3-state Potts model on the oblique lattice, with J₁, J₂, J₃, J₄ and J₅′

The infinite oblique lattice consists of the integer points (x, y), with metric R² = 3x² + 2xy + 4y². Each site has one of 3 colours s, and H = Σ J δ(sᵢ, sⱼ), counting each pair once, with couplings labelled by symmetry class.

class | R² | example | pairs per site
1 | 3 | (0,0) to (1,0) | 1
2 | 4 | (0,0) to (0,1) | 1
3 | 5 | (1,0) to (0,1) | 1
4 | 9 | (0,0) to (1,1) | 1
5′ | 12 | (0,0) to (2,0), a site at its midpoint | 1

Bound the ground-state energy per site, E₀, for (J₁, J₂, J₃, J₄, J₅′) = (−4, −4, 2, 1, 2), (3, −3, −1, −1, 2) and (6, 4, 3, 3, 1).

With spatial averages P = ⟨δ(sᵢ, sⱼ)⟩, the energy per site is E = J₁P₁ + J₂P₂ + J₃P₃ + J₄P₄ + J₅′P₅′. An inequality that holds in every state of a small cluster can be averaged over all the cluster's symmetry images. That makes it a linear constraint on these moments in any configuration, periodic or not. Below, a, b, c, … are the values on a cluster's sites, in order, and brackets give the classes of their pairs. Each step adds a constraint that the last optimum violates, and minimizes E again. The steps were picked from a wider search, with the final certificate known.

For (−4, −4, 2, 1, 2), E = −4P₁ − 4P₂ + 2P₃ + P₄ + 2P₅′. Term by term, E ≥ −8 at the moments (P₁, P₂, P₃, P₄, P₅′) = (1, 1, 0, 0, 0).
On the triangle a (0,0), b (1,0), c (0,1) [ab in class 1; ac in 2; bc in 3], weights −1, 1, 1 give ⟨Σ N²⟩ = 3 − 2P₁ − 2P₂ + 2P₃ ≥ 1, or L₁ = 1 − P₁ − P₂ + P₃ ≥ 0. Here N is the total weight of the sites of one colour, and 3 integers with a given sum have the least Σ N² when as equal as possible. It was −1 at the last optimum; now linear programming gives E ≥ −6 at (1, 1, 1, 0, 0).
On the triangle a (0,0), b (1,0), c (1,1) [ab in 1; bc in 2; ac in 4], weights 1, −1, 1 give ⟨Σ N²⟩ = 3 − 2P₁ − 2P₂ + 2P₄ ≥ 1, or L₂ = 1 − P₁ − P₂ + P₄ ≥ 0. It was −1; now E ≥ −5 at (1, 1, 1, 1, 0).
On (0,0), (2,0), (1,1) [bc in 3; ac in 4; ab in 5′], weights 1, 1, −1 give ⟨Σ N²⟩ = 3 − 2P₃ − 2P₄ + 2P₅′ ≥ 1, or L₃ = 1 − P₃ − P₄ + P₅′ ≥ 0. It was −1; now E ≥ −9/2 at (1, 1/2, 1/2, 1/2, 0).
The certificate is E + 9/2 = (5/2)L₁ + (3/2)L₂ + (1/2)L₃ + (3/2)P₅′, in which no term is negative. From above, a search of periodic cells suggests colour 1 where x ≡ 0, 1 mod 4; otherwise colour 2 (4-site cell). Per cell 2 of 4, 4 of 4, 2 of 4, 2 of 4 and 0 of 4 pairs are alike, and the moments are (1/2, 1, 1/2, 1/2, 0), so E₀ = −9/2.
Relative to the ordering energy (a uniformly random configuration’s energy minus this one’s), −1 + 9/2 = 7/2, the gap went 100%, 43%, 14%, 0, and dropping one constraint reopens it to 71% (L₁), 43% (L₂) or 14% (L₃). The simpler choice of colour 1 where x ≡ 0 mod 3; colour 2 for 2; otherwise colour 3 (3-site cell) has moments (0, 1, 0, 0, 0), so the certificate's nonzero term is L₃ = 1, and it lies (1/2)·1 = 1/2 above the lower bound.

For (3, −3, −1, −1, 2), E = 3P₁ − 3P₂ − P₃ − P₄ + 2P₅′. With L₁ to L₃, E ≥ −4 at (0, 1, 1, 0, 0).
On the sites of L₁, weights 1, 1, −1 give ⟨Σ N²⟩ = 3 + 2P₁ − 2P₂ − 2P₃ ≥ 1, or L₄ = 1 + P₁ − P₂ − P₃ ≥ 0. It was −1, but (0, 1, 0, 1, 0) still reaches −4.
On the sites of L₂, weights 1, 1, −1 give ⟨Σ N²⟩ = 3 + 2P₁ − 2P₂ − 2P₄ ≥ 1, or L₅ = 1 + P₁ − P₂ − P₄ ≥ 0. It was −1; now E ≥ −3 at (0, 1, 0, 0, 0).
The certificate is E + 3 = L₄ + L₅ + P₁ + (1 − P₂) + 2P₅′. Take colour 1 where x ≡ 0 mod 3; colour 2 for 2; otherwise colour 3 (3-site cell). Per cell 0 of 3, 3 of 3, 0 of 3, 0 of 3 and 0 of 3 pairs are alike, which matches the optimum, so E₀ = −3.
Relative to the ordering energy, 3, the gap went 33%, 33%, 0, and dropping one constraint reopens it to 33% (L₄) or 33% (L₅). For general couplings the multipliers are −J₃ on L₄, −J₄ on L₅, J₁ + J₃ + J₄ on P₁, J₃ + J₄ − J₂ on (1 − P₂) and J₅′ on P₅′. Varying J₂ alone, the proof holds for J₂ ≤ −2.

For (6, 4, 3, 3, 1), E = 6P₁ + 4P₂ + 3P₃ + 3P₄ + P₅′. With L₁ to L₅, E ≥ 0 at (0, 0, 0, 0, 0).
On the parallelogram a (0,0), b (1,0), c (0,1), d (1,1) [ab, cd in 1; ac, bd in 2; bc in 3; ad in 4], unit weights give ⟨Σ N²⟩ = 4 + 4P₁ + 4P₂ + 2P₃ + 2P₄ ≥ 4+1+1, or L₆ = −1 + 2P₁ + 2P₂ + P₃ + P₄ ≥ 0. It was −1; now E ≥ 2 at (0, 1/2, 0, 0, 0).
On a (−1,0), b (0,0), c (1,0), d (0,1) [ab, bc in 1; bd in 2; cd in 3; ad in 4; ac in 5′], unit weights give ⟨Σ N²⟩ = 4 + 4P₁ + 2P₂ + 2P₃ + 2P₄ + 2P₅′ ≥ 4+1+1, or L₇ = −1 + 2P₁ + P₂ + P₃ + P₄ + P₅′ ≥ 0. It was −1/2; now E ≥ 5/2 at (0, 1/2, 0, 0, 1/2).
The certificate is E − 5/2 = (3/2)L₆ + L₇ + P₁ + (1/2)P₃ + (1/2)P₄. Take colour 1 where x + 2y ≡ 0 mod 4; colour 2 for 2; otherwise colour 3 (4-site cell). Per cell 0 of 4, 2 of 4, 0 of 4, 0 of 4 and 2 of 4 pairs are alike, which matches the optimum, so E₀ = 5/2.
Relative to the ordering energy, 17/3 − 5/2 = 19/6, the gap went 79%, 16%, 0, and dropping one constraint reopens it to 47% (L₆) or 16% (L₇). As P₂ = 1/2 + (1/2)L₆ − P₁ − (1/2)P₃ − (1/2)P₄, any configuration within ε of E₀ has 1/2 − ε ≤ P₂ ≤ 1/2 + (1/3)ε.

The searches whose results were kept took under 0.01 s, with candidate clusters and inequalities already listed.